The Neumann gap of a polyomino of 20 squares

· · A · · · · ·
· · B · · · · ·
· · C · · · · ·
D E F · · G · ·
· · H · · I J K
L M N O P Q · ·
R · · S · · · ·
T · · · · · · ·

With ∂ψ/∂n = 0 on the boundary of these 20 unit squares, the continuum −∇² has λ₁ = 0. Bound λ₂. How good are the upper bounds from its area and moments?

Bounds are rounded outwards (lower ones down, upper ones up). Widths and ratios come from the printed bounds.

Let m be the mean of ψ on a square. Over adjacent pairs, Σ(m − m′)² ≤ ∫|∇ψ|², and the variance within the squares is at most ∫|∇ψ|²/π². Adding the variances between and within them gives 1/λ₂ ≤ 1/a + 1/π², where a is the gap of the squares' graph Laplacian.

The graph is a tree. Join every pair of squares by its path. By Cauchy–Schwarz, 20/a is at most the largest total length of the paths through one link.

link | smaller side | sizes | each side's summed distances to it | total length
NO | GIJKOPQS | 8, 12 | 20, 32 | 8×12 + 12×20 + 8×32 = 592
HN | ABCDEFH | 7, 13 | 15, 38 | 7×13 + 13×15 + 7×38 = 552
OP | GIJKPQ | 6, 14 | 13, 45 | 6×14 + 14×13 + 6×45 = 536
FH | ABCDEF | 6, 14 | 9, 51 | 6×14 + 14×9 + 6×51 = 516
PQ | GIJKQ | 5, 15 | 8, 59 | 5×15 + 15×8 + 5×59 = 490
IQ | GIJK | 4, 16 | 4, 74 | 4×16 + 16×4 + 4×74 = 424
MN | LMRT | 4, 16 | 6, 50 | 4×16 + 16×6 + 4×50 = 360
CF | ABC | 3, 17 | 3, 68 | 3×17 + 17×3 + 3×68 = 306
LM | LRT | 3, 17 | 3, 66 | 3×17 + 17×3 + 3×66 = 300
IJ | JK | 2, 18 | 1, 91 | 2×18 + 18×1 + 2×91 = 236
BC | AB | 2, 18 | 1, 85 | 2×18 + 18×1 + 2×85 = 224
LR | RT | 2, 18 | 1, 83 | 2×18 + 18×1 + 2×83 = 220
EF | DE | 2, 18 | 1, 71 | 2×18 + 18×1 + 2×71 = 196
JK | K | 1, 19 | 0, 109 | 19 + 109 = 128
AB | A | 1, 19 | 0, 103 | 19 + 103 = 122
RT | T | 1, 19 | 0, 101 | 19 + 101 = 120
GI | G | 1, 19 | 0, 93 | 19 + 93 = 112
DE | D | 1, 19 | 0, 89 | 19 + 89 = 108
OS | S | 1, 19 | 0, 63 | 19 + 63 = 82

So a ≥ 5/148 and λ₂ ≥ 0.0336. The Laplacian has the diagonal (1, 2, 2, 1, 2, 3, 1, 2, 3, 2, 1, 2, 2, 3, 3, 2, 2, 2, 1, 1). With 0.053 taken off it, the pivots are 0.947, 0.891, 0.825, 0.947, 0.891, 0.612, 0.947, 0.313, 1.89, 1.42, 0.242, 1.95, 1.43, −0.941, 4.01, 1.70, 0.057, 1.29, 0.233, 0.0068. Only N's is negative, so a > 0.053 and λ₂ ≥ 0.0527. From above, try a bilinear ψ with these corner values:

  ·   · −19 −19   ·   ·   ·   ·   ·
  ·   · −19 −19   ·   ·   ·   ·   ·
  ·   · −17 −17   ·   ·   ·   ·   ·
−14 −13 −13 −14   ·  21  21   ·   ·
−14 −13 −10  −9   ·  20  20  22  23
 −5  −5  −4  −2   7  15  19  22  23
 −6  −5  −3   2   6  14  16   ·   ·
 −6  −6   ·   5   4   ·   ·   ·   ·
 −6  −6   ·   ·   ·   ·   ·   ·   ·

Summed from A to T, ∫|∇ψ|² = (0 + 24 + 76 + 6 + 36 + 100 + 6 + 268 + 94 + 40 + 6 + 4 + 16 + 120 + 292 + 390 + 82 + 4 + 40 + 0)/6 = 802/3, ∫ψ² = (12996 + 11676 + 8410 + 6564 + 5418 + 4810 + 15132 + 1540 + 12364 + 15520 + 18228 + 994 + 658 + 168 + 520 + 4164 + 9256 + 1192 + 664 + 1296)/36 = 65785/18 and ∫ψ = −5/2. Without its mean, ψ gives λ₂ ≤ 0.0732. On triangles of diameter h, Crouzeix–Raviart elements with Liu's correction, and conforming linear ones, give these lower and upper bounds:

h | edges | lower | upper | width/upper | time
1 | 141 | 0.0578 | 0.0740 | 22% | 8 ms
1/2 | 522 | 0.0620 | 0.0687 | 9.8% | 20 ms
1/4 | 2004 | 0.0639 | 0.0666 | 4.1% | 40 ms
1/8 | 7848 | 0.0646 | 0.0658 | 1.8% | 0.2 s (also bounding λ₃ to λ₆)

From the picture's lower left corner, the centroid is (31/10, 7/2), the variances of x and y are 1297/300 and 173/60, and their covariance is 1/4. So 4x + y, less its mean, gives λ₂ ≤ 0.230, which is 3.5 times the table's 0.0658. The disc of equal area (Szegő–Weinberger) gives 1.8412²π/20 ≤ 0.533, or 8.1 times.